Local energies for the quantum Fredrickson–Andersen model on a bow tie

The bonds ⟨ij⟩ are 1–2, 1–3, 2–3, 3–4, 3–5, 4–5. Each site is 0 or 1 (excited, at energy δ), and at least one is excited. A site flips with amplitude −g times its number of excited neighbours. Enclose the lowest eigenvalue E₀ for
  (a) g = 1; δ = −4
  (b) g = 1; δ = 1

Bounds are rounded outwards (lower ones down, upper ones up). Percentages come from the rounded numbers as printed.

(a) No off-diagonal element is positive, so by Perron–Frobenius some ground state is nonnegative and has every symmetry. Up to the site permutations (1 4 2 5) and (1 2), the amplitudes (with their weights) are ψ₁ on 10000 (4), ψ₂ on 00100 (1), ψ₃ on 11000 (2), ψ₄ on 10100 (4), ψ₅ on 10010 (4), ψ₆ on 11100 (2), ψ₇ on 11010 (4), ψ₈ on 10110 (4), ψ₉ on 11110 (4), ψ₁₀ on 11011 (1), ψ₁₁ on 11111 (1). The weight w counts the configurations that share an amplitude. H is symmetric for the squared norm Σ wψ², and ⟨H⟩ = Σ wψ(Hψ)/Σ wψ². On the amplitudes, H acts as
  (Hψ)₁ = −4ψ₁ − ψ₃ − ψ₄
  (Hψ)₂ = −4ψ₂ − 4ψ₄
  (Hψ)₃ = −2ψ₁ − 8ψ₃ − 2ψ₆
  (Hψ)₄ = −ψ₁ − ψ₂ − 8ψ₄ − 2ψ₆ − 2ψ₈
  (Hψ)₅ = −8ψ₅ − 2ψ₇ − 2ψ₈
  (Hψ)₆ = −2ψ₃ − 4ψ₄ − 12ψ₆ − 2ψ₉
  (Hψ)₇ = −2ψ₅ − 12ψ₇ − 3ψ₉ − ψ₁₀
  (Hψ)₈ = −2ψ₄ − 2ψ₅ − 12ψ₈ − 4ψ₉
  (Hψ)₉ = −ψ₆ − 3ψ₇ − 4ψ₈ − 16ψ₉ − 2ψ₁₁
  (Hψ)₁₀ = −4ψ₇ − 16ψ₁₀ − 4ψ₁₁
  (Hψ)₁₁ = −8ψ₉ − 4ψ₁₀ − 20ψ₁₁
The row sums are −6, −8, −12, −14, −12, −20, −18, −20, −26, −24, −32, so E₀ ≥ −32 (Gershgorin).

For any positive ψ, the lowest level is a weighted average of the entry-by-entry ratios Hψ/ψ, as the overlap of ψ with that nonnegative ground state shows. So the least ratio is a lower bound (Barta), while ⟨H⟩ is an upper bound. ψ = (1, 1, 1, 1, 1, 1, 1, 1, 2, 3, 5) gives Hψ = (−6, −8, −12, −14, −12, −22, −23, −24, −50, −72, −128), with ratios −6, −8, −12, −14, −12, −22, −23, −24, −25, −24, −25.6. The least gives E₀ ≥ −128/5 = −25.6, and ⟨H⟩ = (−24 − 8 − 24 − 56 − 48 − 44 − 92 − 96 − 400 − 216 − 640)/(4 + 1 + 2 + 4 + 4 + 2 + 4 + 4 + 16 + 9 + 25) = −1648/75 ≤ −21.9733.

ψ = (1, 1, 1, 1, 1, 2, 3, 3, 7, 11, 20) gives Hψ = (−6, −8, −14, −20, −20, −44, −70, −68, −175, −268, −500), with ratios of about −6, −8, −14, −20, −20, −22, −23.33, −22.67, −25, −24.36, −25. The least gives E₀ ≥ −25, and ⟨H⟩ = (−24 − 8 − 28 − 80 − 80 − 176 − 840 − 816 − 4900 − 2948 − 10000)/(4 + 1 + 2 + 4 + 4 + 8 + 36 + 36 + 196 + 121 + 400) = −4975/203 ≤ −24.5073.

Hence −25 ≤ E₀ ≤ −24.5073, a gap of 11% of the trial energy's depth below the best unsymmetrized configuration (at −20). Numerically (uncertified) E₀ ≈ −24.7061, so the lower bound has 60% of the slack.

(b) Now
  (Hψ)₁ = ψ₁ − ψ₃ − ψ₄
  (Hψ)₂ = ψ₂ − 4ψ₄
  (Hψ)₃ = −2ψ₁ + 2ψ₃ − 2ψ₆
  (Hψ)₄ = −ψ₁ − ψ₂ + 2ψ₄ − 2ψ₆ − 2ψ₈
  (Hψ)₅ = 2ψ₅ − 2ψ₇ − 2ψ₈
  (Hψ)₆ = −2ψ₃ − 4ψ₄ + 3ψ₆ − 2ψ₉
  (Hψ)₇ = −2ψ₅ + 3ψ₇ − 3ψ₉ − ψ₁₀
  (Hψ)₈ = −2ψ₄ − 2ψ₅ + 3ψ₈ − 4ψ₉
  (Hψ)₉ = −ψ₆ − 3ψ₇ − 4ψ₈ + 4ψ₉ − 2ψ₁₁
  (Hψ)₁₀ = −4ψ₇ + 4ψ₁₀ − 4ψ₁₁
  (Hψ)₁₁ = −8ψ₉ − 4ψ₁₀ + 5ψ₁₁
The row sums are −1, −3, −2, −4, −2, −5, −3, −5, −6, −4, −7, so E₀ ≥ −7.

ψ = (1, 2, 2, 3, 2, 4, 3, 4, 5, 4, 6) gives Hψ = (−4, −10, −6, −13, −10, −14, −14, −18, −21, −20, −26), with ratios of about −4, −5, −3, −4.33, −5, −3.5, −4.67, −4.5, −4.2, −5, −4.33. The least gives E₀ ≥ −5, and ⟨H⟩ = (−16 − 20 − 24 − 156 − 80 − 112 − 168 − 288 − 420 − 80 − 156)/(4 + 4 + 8 + 36 + 16 + 32 + 36 + 64 + 100 + 16 + 36) = −95/22 ≤ −4.3181.

ψ = (2, 6, 4, 7, 6, 8, 8, 10, 12, 11, 15) gives Hψ = (−9, −22, −12, −30, −24, −36, −35, −44, −54, −48, −65), with ratios of about −4.5, −3.67, −3, −4.29, −4, −4.5, −4.375, −4.4, −4.5, −4.36, −4.33. The least gives E₀ ≥ −9/2 = −4.5, and ⟨H⟩ = (−72 − 132 − 96 − 840 − 576 − 576 − 1120 − 1760 − 2592 − 528 − 975)/(16 + 36 + 32 + 196 + 144 + 128 + 256 + 400 + 576 + 121 + 225) = −3089/710 ≤ −4.3507.

Hence −4.5 ≤ E₀ ≤ −4.3507, a gap of 2.8% of the trial energy's depth below the best unsymmetrized configuration (at 1). Numerically E₀ ≈ −4.3598, so the lower bound has 94% of the slack.